Handy–Bessis bounds for the asymmetric double well 0.1x⁴ + 0.5x³ − x²

A particle on the whole line has H = p² + V, with V = 0.1x⁴ + 0.5x³ − x² and ħ = 2m = 1. V has a local minimum of −25.3 at x ≈ −4.79; a local minimum of −0.402 at x ≈ 1.04; a local maximum of 0 at x = 0. Bound the lowest level, E₀.

Bounds, including derived ones, are rounded outwards (lower ones down, upper ones up). Widths come from the printed numbers.

The lowest state has no node, so μₜ = ∫xᵗψ dx are the moments of a positive measure. For a test function h, (H − E)h = R with
  R = −h″ + (0.1x⁴ + 0.5x³ − x² − E)h.
At E = E₀, ∫Rψ dx = 0. Taking h = xᵗ gives
  0.1μₜ₊₄ + 0.5μₜ₊₃ − μₜ₊₂ − Eμₜ − t(t − 1)μₜ₋₂ = 0
With μ₀ = 1, in terms of E, μ₁, μ₂ and μ₃,
  μ₄ = 10E + 10μ₂ − 5μ₃
  μ₅ = −50E + 10Eμ₁ − 50μ₂ + 35μ₃
  μ₆ = 20 + 350E − 50Eμ₁ + 350μ₂ + 10Eμ₂ − 225μ₃
  μ₇ = −100 − 2250E + 60μ₁ + 350Eμ₁ − 2250μ₂ − 50Eμ₂ + 1475μ₃ + 10Eμ₃

Their Hankel matrix must be positive. For instance,
  μ₂μ₄ − μ₃² = 10Eμ₂ + 10μ₂² − 5μ₂μ₃ − μ₃² ≥ 0
Where that fails, some h has R > 0, which the integral above forbids at E₀. At E = −24,
  h = x⁴ + 19x³ + 132x² + 397x + 440
  h″ = 12x² + 114x + 264
  R = 0.1x⁸ + 2.4x⁷ + 21.7x⁶ + 86.7x⁵ + 134.5x⁴ + 279x³ + 2716x² + 9414x + 10296
R is positive, with minimum 0.12 at x ≈ −4.80. As h > 0 too, the local energy E + R/h exceeds E, and E₀ > −24 (Barta).
At E = −21.4,
  h = x⁶ + 29x⁵ + 343x⁴ + 2117x³ + 7200x² + 12839x + 9427
  h″ = 30x⁴ + 580x³ + 4116x² + 12702x + 14400
  R = 0.1x¹⁰ + 3.4x⁹ + 47.8x⁸ + 354.2x⁷ + 1456.9x⁶ + 3387.5x⁵ + 7472.4x⁴ + 36598.3x³ + 140537x² + 262052.6x + 187337.8
R is positive, with minimum 0.36 at x ≈ −3.91. Here h changes sign at x ≈ −5.93 and −3.61. Kept only where h < 0, so that hR < 0, the test function is a trial state of energy below E, so E₀ < −21.4.
The table has the best bounds found as more moments are used, each with an exactly checked h. Diagonalization guides the search for E. The interval's width is relative to the first excitation energy, E₁ − E₀ ≈ 4.53.

moments up to | matrix size | E₀ | width | seconds
x⁴ | 3 | ≥ −25.3 | — | 0.01
x⁶ | 4 | ≥ −25.3 | — | 0.01
x⁸ | 5 | ≥ −23.9 | — | 0.02
x¹⁰ | 6 | [−23.8, −21.8] | 0.44 | 0.03
x¹² | 7 | [−23.23, −22.2] | 0.23 | 0.03
x¹⁴ | 8 | [−23.10, −22.69] | 0.091 | 0.03
x¹⁶ | 9 | [−23.02, −22.84] | 0.040 | 0.04
x²⁰ | 11 | [−22.941, −22.908] | 0.0073 | 0.07
x²⁴ | 13 | [−22.9215, −22.9145] | 0.0015 | 0.1
x²⁸ | 15 | [−22.91870, −22.9172] | 3.3×10⁻⁴ | 0.1
x³² | 17 | [−22.91843, −22.91812] | 6.8×10⁻⁵ | 0.1
x⁴⁰ | 21 | [−22.9182589, −22.918247] | 2.6×10⁻⁶ | 0.4

Any positive factor may multiply both the measure and the test function, which changes the recursion. With moments up to x¹⁴, and factors scaled to the diagonalized state's size:

factor | E₀ | width
exp(−0.005x²) | [−23.09, −22.68] | 0.091
exp(−0.01x²) | [−23.07, −22.66] | 0.091
exp(−0.03x²) | [−23.03, −22.63] | 0.088

With the factor exp(−0.03x²),
  R = −h″ + 0.12xh′ + (0.1x⁴ + 0.5x³ − 1.0036x² + 0.06 − E)h
  0.1μₜ₊₄ + 0.5μₜ₊₃ − 1.0036μₜ₊₂ + [0.06(2t + 1) − E]μₜ − t(t − 1)μₜ₋₂ = 0
At E = −24,
  h = x⁶ + 20x⁵ + 150x⁴ + 530x³ + 960x² + 1070x + 905
  h′ = 6x⁵ + 100x⁴ + 600x³ + 1590x² + 1920x + 1070
  h″ = 30x⁴ + 400x³ + 1800x² + 3180x + 1920
  R = 0.1x¹⁰ + 2.5x⁹ + 23.9964x⁸ + 107.928x⁷ + 235.24x⁶ + 548.292x⁵ + 3313.044x⁴ + 11921.248x³ + 20619.742x² + 22692.6x + 19854.3
R is positive, with minimum 5.5 at x ≈ −4.73. Also h > 0, so E₀ > −24.
At E = −22,
  h = x⁸ + 30x⁷ + 380x⁶ + 2660x⁵ + 11360x⁴ + 30990x³ + 54900x² + 60900x + 33670
  h′ = 8x⁷ + 210x⁶ + 2280x⁵ + 13300x⁴ + 45440x³ + 92970x² + 109800x + 60900
  h″ = 56x⁶ + 1260x⁵ + 11400x⁴ + 53200x³ + 136320x² + 185940x + 109800
  R = 0.1x¹² + 3.5x¹¹ + 51.9964x¹⁰ + 425.892x⁹ + 2107.652x⁸ + 6796.424x⁷ + 18184.504x⁶ + 61454.036x⁵ + 223373.76x⁴ + 597311.56x³ + 1054158.788x² + 1164822x + 632960.2
R is positive, with minimum 6.7 at x ≈ −4.17. Here h changes sign at x ≈ −5.81 and −3.62, so E₀ < −22.

moments up to | E₀ with this factor | width | seconds
x⁴ | ≥ −25.3 | — | 0.01
x⁶ | [−25.2, 1.3] | 5.8 | 0.03
x⁸ | [−24.0, −3.9] | 4.4 | 0.03
x¹⁰ | [−23.6, −21.1] | 0.55 | 0.03
x¹² | [−23.33, −22.51] | 0.18 | 0.02
x¹⁴ | [−23.03, −22.63] | 0.088 | 0.03
x¹⁶ | [−23.03, −22.870] | 0.035 | 0.05
x²⁰ | [−22.934, −22.903] | 0.0068 | 0.07
x²⁴ | [−22.9201, −22.9140] | 0.0013 | 0.1
x²⁸ | [−22.9190, −22.9176] | 3.1×10⁻⁴ | 0.1
x³² | [−22.91843, −22.91818] | 5.5×10⁻⁵ | 0.2
x⁴⁰ | [−22.9182572, −22.918248] | 2.0×10⁻⁶ | 0.4

Let E* be the lowest level for V = 0.1x⁴ + 0.25x³ − x². With test functions exp(−0.03x²) h,
  R = −h″ + 0.12xh′ + (0.1x⁴ + 0.25x³ − 1.0036x² + 0.06 − E)h
  0.1μₜ₊₄ + 0.25μₜ₊₃ − 1.0036μₜ₊₂ + [0.06(2t + 1) − E]μₜ − t(t − 1)μₜ₋₂ = 0
  μ₄ = −0.6 + 10E + 10.036μ₂ − 2.5μ₃
  μ₅ = 1.5 − 25E − 1.8μ₁ + 10Eμ₁ − 25.09μ₂ + 16.286μ₃
  μ₆ = (1278550 + 20357500E + 562500μ₁ − 3125000Eμ₁ + 20055787μ₂ + 1250000Eμ₂ − 8225625μ₃)/125000
At E = −7.4,
  h = x⁴ + 14x³ + 66x² + 120x + 84
  h′ = 4x³ + 42x² + 132x + 120
  h″ = 12x² + 84x + 132
  R = 0.1x⁸ + 1.65x⁷ + 9.0964x⁶ + 14.4496x⁵ − 19.8976x⁴ + 10.048x³ + 411.8976x² + 825.6x + 494.64
R is positive, with minimum 1.6 at x ≈ −3.39. Also h > 0, so E* > −7.4.
At E = −4,
  h = x⁶ + 21.6x⁵ + 172x⁴ + 623x³ + 1080x² + 1030x + 546
  h′ = 6x⁵ + 108x⁴ + 688x³ + 1869x² + 2160x + 1030
  h″ = 30x⁴ + 432x³ + 2064x² + 3738x + 2160
  R = 0.1x¹⁰ + 2.41x⁹ + 21.5964x⁸ + 83.62224x⁷ + 95.9108x⁶ − 151.5868x⁵ − 20.908x⁴ + 1424.452x³ + 2032.0344x² + 567.4x + 56.76
R is positive, with minimum 1.7 at x ≈ −2.03. Here h changes sign at x ≈ −4.54 and −1.75, so E* < −4.
Moments up to x⁴⁰ put E* in [−6.279843, −6.2798335], and E* − E₀ in [16.6384050, 16.6384237].